Ground-state energy of a 5:1 mixture of point ions with Z = 1 and 3 in 3 dimensions

Classical point ions of the species P and Q, with charges Z = 1 and 3, fill space in the proportions 5:1. The pair energy is Z_i Z_j/r. A rigid background of charge density −1 neutralizes them, so a formula unit takes the volume 8. Bound E₀, the infimum of the energy per formula unit P₅Q over all periodic arrangements, with any cell.

Bounds are rounded outwards (lower ones down, upper ones up). Gaps and other differences come from the printed bounds.

Spread each charge over a ball of radius a. That can only lower the repulsions, and the smeared system's field energy is nonnegative. Undoing the self-energy and the change in the background's attraction leaves −3Z²/(5a) − 2πZa²/5 per particle (Onsager, Lieb and Narnhofer). With one radius for all, the best volume is ΣZ²/ΣZ = 14/8, so a = 0.7476 and E₀ ≥ −16.855 (bounds use the unrounded a). It's better to let each cover just the background that it neutralizes, which gives −0.9Z²/a:
species | a | bound per particle | number
P | 0.62035 | −1.450793 | 5
Q | 0.89470 | −9.053312 | 1
The sum is E₀ ≥ −16.3073.

Neutral crystals can coexist as thick slabs, and their energies add. The table gives Ewald energies per particle. It has the pure crystals and the best compounds tried (overall or for this composition), whose free parameters are tuned within a range.
formula | structure type | if unmixed | change | value, at most
P | bcc | – | – | −1.444230
Q | bcc | – | – | −9.012363
PQ | CsCl | −5.228297 | 0.0021 | −5.226245
PQ₂ | MoSi₂ (c/a = 3.48) | −6.489652 | 0.0016 | −6.488032
P₅Q | CaCu₅ (c/a = 0.71) | −2.705586 | −0.0021 | −2.707682
P₁₃Q | NaZn₁₃ | −1.984811 | 0.00018 | −1.984636
The lowest combination with the right composition is P₅Q, with E ≤ −16.2460. Here P₅Q is P6/mmm with a = 2.356 and c/a = 0.706, Q at (0, 0, 0), P at (1/3, 2/3, 0) and (1/2, 0, 1/2). This state is 0.0613 above the better smearing bound. Overlaps account (from unrounded values) for 15.9% (P–P), 7.6% (P–Q) and 0.6% (Q–Q), and field energy for the rest.

More generally, replace each pair energy by a smooth h_ij(r) that is no larger. If the matrix of Fourier transforms ĥ_ij(k) is positive semidefinite, the sum of h over all pairs and self-pairs is a sum of squares over k, so keeping k = 0 alone gives E₀ ≥ [Σ n_i n_j ∫(h_ij − v_ij)/8 − Σ n_i h_ii(0)]/2, where n = 5, 1 and v_ij is the true pair energy. A semidefinite program takes h_ij as a Gaussian-smoothed pair energy plus a polynomial in r² times a Gaussian, and interval arithmetic verifies it. Its dual is the relaxed optimum, a set of neighbour shells (uncertified, and counted only above 0.02 neighbours) that no crystal need have. The uniform balls aren't among these functions, which is why a low degree can do worse. The table has the nearest shell of each kind of pair. Gaps are relative to the size of the upper bound.
method | P around P | Q around P | Q around Q | lower bound | gap | seconds (per Gaussian width)
one radius | – | – | – | −16.855 | 3.7% | –
own radii | – | – | – | −16.3073 | 0.38% | –
degree 3 | 17.9 at 1.21 | – | 17.3 at 1.71 | −16.398 | 0.94% | 0.1
degree 7 | 8.78 at 1.14 | 3.4 at 1.41 | 3.2 at 1.68 | −16.2897 | 0.27% | 0.3
degree 15 | 8.12 at 1.14 | 3.69 at 1.40 | 1.81 at 1.67 | −16.2826 | 0.23% | 0.6
degree 25 | 8 at 1.14 | 3.76 at 1.40 | 1.55 at 1.67 | −16.2823 | 0.22% | 0.9
So −16.2823 ≤ E₀ ≤ −16.2460. For comparison, P₅Q has 4.8 P around P at 1.07, 1.2 Q around P at 1.36 and 2 Q around Q at 1.66.

Do the species mix? For one species with Z = 1 at density 1, the same method proves an energy ε of at least −1.448107 per particle. By scaling, a fully separated state, whatever its crystals, has E ≥ Σ n Z^(5/3) ε ≥ −16.2771, and the pure crystals above give E ≤ −16.2335. No trial state here is below −16.2771, so the bounds only show that mixing saves at most 0.0488 per formula unit.